Band bottom of a hexagonal array of quantum dots with space group P6̄m2

A particle in the infinite continuum has H = −∇²/(4π²) + V. The cell is spanned by two unit vectors 120° apart and a perpendicular one of length 0.8. With centres in fractional coordinates, V = −2 in a ball of radius 0.17 centred at (0, 0, 0); V = −1 in a ball of radius 0.12 centred at (1/3, 2/3, 0); and V = 0 elsewhere. Bound its least energy E₀.

Bounds are rounded outwards (lower ones down, upper ones up), and each term in a sum's upper bound is rounded up. Percentage widths come from the printed numbers.

The balls fill f = (4π/3)×0.17³/(0.8×√3/2) ≈ 0.029704 and (4π/3)×0.12³/(0.8×√3/2) ≈ 0.01045 of the cell. So ⟨V⟩ ≈ −0.06986, its variance is σ² ≈ 0.1244, and −2 ≤ E₀ ≤ −0.0698. Wave vectors are listed in the reciprocal basis, so exp(2πi G·r) is periodic for integers G = (h, j, l), and |G|² = (4/3)[h² + hj + j² + 1.171875l²]. The ground state is periodic, and every wave but the constant has kinetic energy t = |G|² ≥ 4/3. Temple's bound fails, since 4/3 − 2 doesn't exceed ⟨V⟩. Capping all those t at 4/3 lowers H to 4/3 + V minus 4/3 times the projector on the constant. So E is a lower bound if 4/3 + V − E is positive, with harmonic mean at least 4/3. At E = −0.7711 that mean is 1/(0.029704/(4/3 − 1.2289) + 0.01045/(4/3 − 0.2289) + 0.959846/(4/3 + 0.7711)) ≈ 1.33334.

The Fourier coefficients are V(G) = Σ V f F S, where F = 3(sin x − x cos x)/x³ at x = 2π|G| × radius, and S is the mean of exp(−2πi G·r) over the centres. Let w sum |V(G)|² over a set of equivalent G, so that by Parseval the w total σ². Off the constant, H ≥ t − 2, so by the Schur complement any E below −2/3 with Σ w/(t − 2 − E) ≤ ⟨V⟩ − E is a lower bound. Try E = −0.69, with F and w calculated from unrounded values:

G | count | t | x | F | S | w | w/(t − 1.31) ≤
(1, 0, 0) | 6 | 4/3 | 1.23, 0.87 | 0.856, 0.926 | 1, −0.5 − 0.866i | 0.0131227 | 0.56241
(0, 0, 1) | 2 | 1.5625 | 1.34, 0.94 | 0.833, 0.914 | 1, 1 | 0.006966 | 0.02759
(1, 0, 1) | 12 | 139/48 | 1.82, 1.28 | 0.706, 0.845 | 1, −0.5 − 0.866i | 0.017618 | 0.01111
(1, 1, 0) | 6 | 4 | 2.14, 1.51 | 0.612, 0.790 | 1, 1 | 0.011944 | 0.00445
(2, 0, 0) | 6 | 16/3 | 2.47, 1.74 | 0.510, 0.728 | 1, −0.5 + 0.866i | 0.00447 | 0.00112
(1, 1, 1) | 12 | 5.5625 | 2.52, 1.78 | 0.493, 0.717 | 1, 1 | 0.01626 | 0.00383
(0, 0, 2) | 2 | 6.25 | 2.67, 1.88 | 0.446, 0.687 | 1, 1 | 0.00227 | 0.00046
(2, 0, 1) | 12 | 331/48 | 2.80, 1.98 | 0.405, 0.659 | 1, −0.5 + 0.866i | 0.00552 | 0.00099

The remaining 0.0462, or 37% of σ², has t ≥ 91/12 and adds at most 0.00737. The total, 0.61933, is under ⟨V⟩ − E ≥ 0.62014, so E₀ ≥ −0.69, which beats −0.7711.

Now keep all waves below t = Λ, and write [g] for a function's matrix in them. Schur's bound subtracts ([V²] − [V]²)/(Λ − 2 − E) from [V]. Capping the kinetic energy at Λ replaces [V] by [1/(Λ + V − E)]⁻¹ − Λ + E, since a positive g is at least [1/g]⁻¹. Either way, E is a lower bound if t plus that matrix has no eigenvalue below E.

waves | Λ | Ritz (upper) | Schur | capped | width/(⟨V⟩ − E₀) | time
1 | 4/3 | −0.06 | −0.84 | −0.78 | 1278% | 4 ms
21 | 4 | −0.099 | −0.203 | −0.173 | 131% | 5 ms
47 | 6.90 | −0.115 | −0.147 | −0.141 | 46% | 9 ms
149 | 14.1 | −0.1250 | −0.1310 | −0.1306 | 9.9% | 65 ms
393 | 26.9 | −0.1255 | −0.1281 | −0.1280 | 4.4% | 0.7 s
977 | 148/3 | −0.12622 | −0.12707 | −0.12705 | 1.5% | 8.6 s

So −0.12705 ≤ E₀ ≤ −0.12622. The table's percentages take ⟨V⟩ − E₀ as 0.05636. From 149 waves on, the width falls about as Λ^−1.5. The Ritz state has kinetic energy 0.10, and 11% and 1.1% of its weight in the two sets of balls, which fill 3.0% and 1.0%.

Second-order perturbation theory has Σw/t ≈ 0.00984 + 0.00446 + 0.00608 + 0.00299 + 0.00084 + 0.00292 + 0.00036 + 0.00080, plus at most 0.00610. Its energy, in [−0.1043, −0.0981], is provably too high.

At other strengths:

V scaled by | ⟨V⟩ | capped, one wave | E₀ from 393 waves
−1 | 0.0699 | 0.0300 | [0.04874, 0.04929]
0.25 | −0.0175 | −0.0262 | [−0.01968, −0.01960]
1 | −0.0699 | −0.7711 | [−0.1280, −0.1255]
4 | −0.2794 | −6.7140 | [−3.51, −3.38]